Bounds on ground-state correlations in the Hubbard model on the diamond chain at n = 7/9

Spin-½ electrons move on an infinite one-dimensional lattice with sites A, B and C in each cell. Each cell's bonds, with the far end's cell offset in brackets, are A–B, A–C, B–A(1), C–A(1). Coordination numbers are 4 for A, and 2 for B and C.

  H = −Σ_bonds t T_ij + Σ_sites U d_i,

with T_ij = Σ_σ (c†_iσ c_jσ + h.c.), n_i = n_i↑ + n_i↓ and d_i = n_i↑ n_i↓. Here t = 1 and U = 10. There are n = 7/9 electrons per site, or 7/3 per cell, and e is the ground-state energy per site. What can be proved about ⟨d(A0)⟩ and ⟨T(A0,B0)⟩ and about other local means, in any ground state averaged over the translations and point symmetries of H? Sites are named by position, so B1 is site B of cell 1.

Bounds and proved ranges are rounded outwards (lower ends down, upper ends up), and a tiny safety margin can shift even round values. Percentages and ratios come from the printed numbers.

Averaging also over spin rotations changes none of the means bounded here. The state's expectation values (moments) have the given density, and obey four more kinds of constraint. Minimizing and maximizing a mean over all symmetric moments that do so is a semidefinite program, whose dual certifies the range.

Positivity: ⟨O†O⟩ ≥ 0 for every O on one bond, and for all linear combinations of the following. Operators are taken from windows: those of radius 0 to 4, counted in bonds, around the sites A0 B0 hold 2, 6, 9, 12 and 15 sites. The largest supplies c_i; b_i. That of radius 1 supplies S_i; {n_i, n_i²}; c_i c_i; c†_i c_j; c_i c_j; ñ_i c_j; S_i c_j; c†_i c_j c_j; S_i S_j; S_i b_j. Here a pair i, j is a bond; ñ_i = n_i − 1; b_iσ = (2n_i,−σ − 1)c_iσ; S is the spin. Adjoints and all spin components are included. Positivity is also imposed for all O on the sites A0 B0 C0 A1. These involve 829 moments and give e ≥ −0.7148.

Energy: a ground state lies below every trial state. Uncorrelated sites, filled at random so as to minimize just the on-site terms, have energy 0. A Hartree–Fock state in a tripled cell (local spins up to 0.43, a net spin of 0.04 per site, densities that differ by up to 0.28 on equivalent sites) gives e ≤ −0.5237. Matrix-product states of bond dimension 16, 40 and 100 give e ≤ −0.6362, −0.6457 and −0.6463. So the moments' energy is held below −0.6463.

Stationarity: ⟨[H, O]⟩ = 0 for every number-conserving O. A search among O of low degree gave 25 independent equations with no new moments, raising the bound to −0.7130. Examples follow. We write P_ij = c†_i↑ c†_i↓ c_j↓ c_j↑ + h.c., X_ij = Σ_σ (c†_iσ c_jσ + h.c.) n_i,−σ, Y_ij = Σ_σ (c†_iσ c_jσ + h.c.)(n_i,−σ − n_j,−σ)², S_ij = ½ c†_i σ c_j + h.c. (σ being the Pauli matrices) and R_kij = c†_k↑ c†_k↓ (c_i↓ c_j↑ + c_j↓ c_i↑) + h.c.
O = Σ_σ c†_iσ c_jσ − h.c., with i = B1, j = A1, gives after merging equivalent terms
  −2⟨n(A1)⟩ + 2⟨n(B1)⟩ − 10⟨X(A1,B1)⟩ + 10⟨X(B1,A1)⟩ + ⟨T(B1,C1)⟩ − ⟨T(A1,A2)⟩ + ⟨T(B0,B1)⟩ + ⟨T(C0,B1)⟩ = 0.
From the best trial state's unrounded means these terms are about −1.40, 1.63, −1.30, 1.21, 0.07, −0.29, 0.04 and 0.04, which cancel to two decimals. Without stationarity, the moments found at the lowest and highest ⟨d(A0)⟩ make it 1.45 and −1.63.
O = Σ_σ n_i,−σ c†_iσ c_jσ − h.c., with i = A1, j = B1, gives after merging equivalent terms
  4⟨d(A1)⟩ − ⟨n(A1) n(B1)⟩ + 4⟨S(A1)·S(B1)⟩ + 2⟨P(A1,B1)⟩ + 5⟨X(A1,B1)⟩ − 5⟨X(B1,A1)⟩ + 5⟨Y(A1,B1)⟩ + ⟨X(A1,A2)⟩ − 0.5⟨n(A1) T(B1,C1)⟩ + 2⟨S(A1)·S(B1,C1)⟩ + ⟨R(A1,B1,C1)⟩ − 0.5⟨n(A1) T(B0,B1)⟩ + 2⟨S(A1)·S(B0,B1)⟩ + ⟨R(A1,B0,B1)⟩ − 0.5⟨n(A1) T(C0,B1)⟩ + 2⟨S(A1)·S(C0,B1)⟩ + ⟨R(A1,C0,B1)⟩ = 0.
Without stationarity, the moments found at the lowest and highest ⟨d(A0)⟩ make it −1.48 and 1.54.
O = Σ_σ n_i,−σ c†_iσ c_jσ − h.c., with i = B1, j = A1, gives after merging equivalent terms
  4⟨d(B1)⟩ − ⟨n(A1) n(B1)⟩ + 4⟨S(A1)·S(B1)⟩ + 2⟨P(A1,B1)⟩ − 5⟨X(A1,B1)⟩ + 5⟨X(B1,A1)⟩ + 5⟨Y(A1,B1)⟩ + ⟨X(B1,C1)⟩ + ⟨X(B0,B1)⟩ + ⟨X(C0,B1)⟩ − 0.5⟨n(B1) T(A1,A2)⟩ + 2⟨S(B1)·S(A1,A2)⟩ + ⟨R(B1,A1,A2)⟩ = 0.
From the best trial state's unrounded means these terms are about 0.0432, −0.5306, −0.4968, 0.0263, −0.6522, 0.6059, 1.1881, 0.0567, 0.0265, 0.0265, −0.0789, −0.2786 and 0.0634, with sum −0.0005. Without stationarity, the moments found at the lowest and highest ⟨d(A0)⟩ make it 0.11 and −0.08.

Stability: the state is a ground state of H − μN for some chemical potential μ, so ⟨O†[H − μN, O]⟩ ≥ 0. This is imposed for linear combinations of one-site operators from the window of radius 1. Since μ is unknown, they have to conserve N. For Hermitian O it is the sum rule ⟨[O, [H, O]]⟩ ≥ 0:
  O = d(A0) gives 4⟨X(A0,B0)⟩ ≥ 0;
  O = n(A0) gives 4⟨T(A0,B0)⟩ ≥ 0.

The table has the proved ranges as constraints are added, and then as some are weakened again.
constraints | ⟨d(A0)⟩ | ⟨T(A0,B0)⟩ | seconds
single bonds and energy | 0.0000 to 0.3907 | 0.484 to 1.648 | <0.1
positivity and energy | 0.0006 to 0.0810 | 0.501 to 0.771 | 7
+ stationarity | 0.0111 to 0.0477 | 0.538 to 0.683 | 7
+ stability | 0.0111 to 0.0477 | 0.538 to 0.683 | 7
all four, with the mean-field ceiling −0.5237 | 0.0000 to 0.0832 | 0.392 to 0.713 | 7
no energy ceiling | 0.0000 to 0.7185 | −0.001 to 0.766 | 6
no energy ceiling and no stability | 0.0000 to 0.9231 | −0.738 to 0.766 | 6
For ⟨d(A0)⟩, stationarity narrows the range by 54%. With no ceiling it is 20 times as wide, and there stability cuts 22% of the range. For ⟨T(A0,B0)⟩, stationarity narrows the range by 46%. With no ceiling it is 5.3 times as wide, and there stability cuts 49% of the range.

With all constraints, the proved ranges are these, beside uncertified values.
mean | bonds apart | proved range | best trial state | mean field
⟨n(A0)⟩ | 0 | 0.614 to 0.812 | 0.700 | 0.662
⟨n(B0)⟩ | 0 | 0.761 to 0.860 | 0.817 | 0.836
⟨d(A0)⟩ | 0 | 0.0111 to 0.0477 | 0.0216 | 0.0130
⟨d(B0)⟩ | 0 | 0.003 to 0.023 | 0.011 | 0.006
⟨T(A0,B0)⟩ | 1 | 0.538 to 0.683 | 0.593 | 0.453
⟨T(B0,C1)⟩ | 2 | −0.535 to 0.611 | 0.037 | −0.025
⟨T(B0,C0)⟩ | 2 | −0.386 to 0.687 | 0.070 | −0.311
⟨S(A0)·S(B0)⟩ | 1 | −0.224 to 0.019 | −0.124 | 0.014
⟨S(B0)·S(C0)⟩ | 2 | −0.460 to 0.169 | 0.003 | 0.147
⟨S(A0)·S(A1)⟩ | 2 | −0.303 to 0.147 | −0.031 | −0.019
⟨S(B0)·S(B1)⟩ | 2 | −0.530 to 0.250 | −0.001 | −0.049
⟨n(A0) n(B0)⟩ | 1 | 0.471 to 0.605 | 0.531 | 0.503
⟨n(B0) n(C0)⟩ | 2 | 0.526 to 0.748 | 0.654 | 0.671
⟨n(B0) n(C1)⟩ | 2 | 0.447 to 0.799 | 0.661 | 0.692
⟨n(A0) n(A1)⟩ | 2 | 0.279 to 0.697 | 0.473 | 0.408
⟨P(A0,B0)⟩ | 1 | 0.001 to 0.028 | 0.013 | 0.007

The sign of the spin correlation is left open for ⟨S(A0)·S(B0)⟩, ⟨S(B0)·S(C0)⟩, ⟨S(A0)·S(A1)⟩ and ⟨S(B0)·S(B1)⟩. The ranges exclude the mean-field value of ⟨T(A0,B0)⟩. The energy itself is known to 10% of the 0.6463 gained over the uncorrelated sites: −0.7130 ≤ e ≤ −0.6463.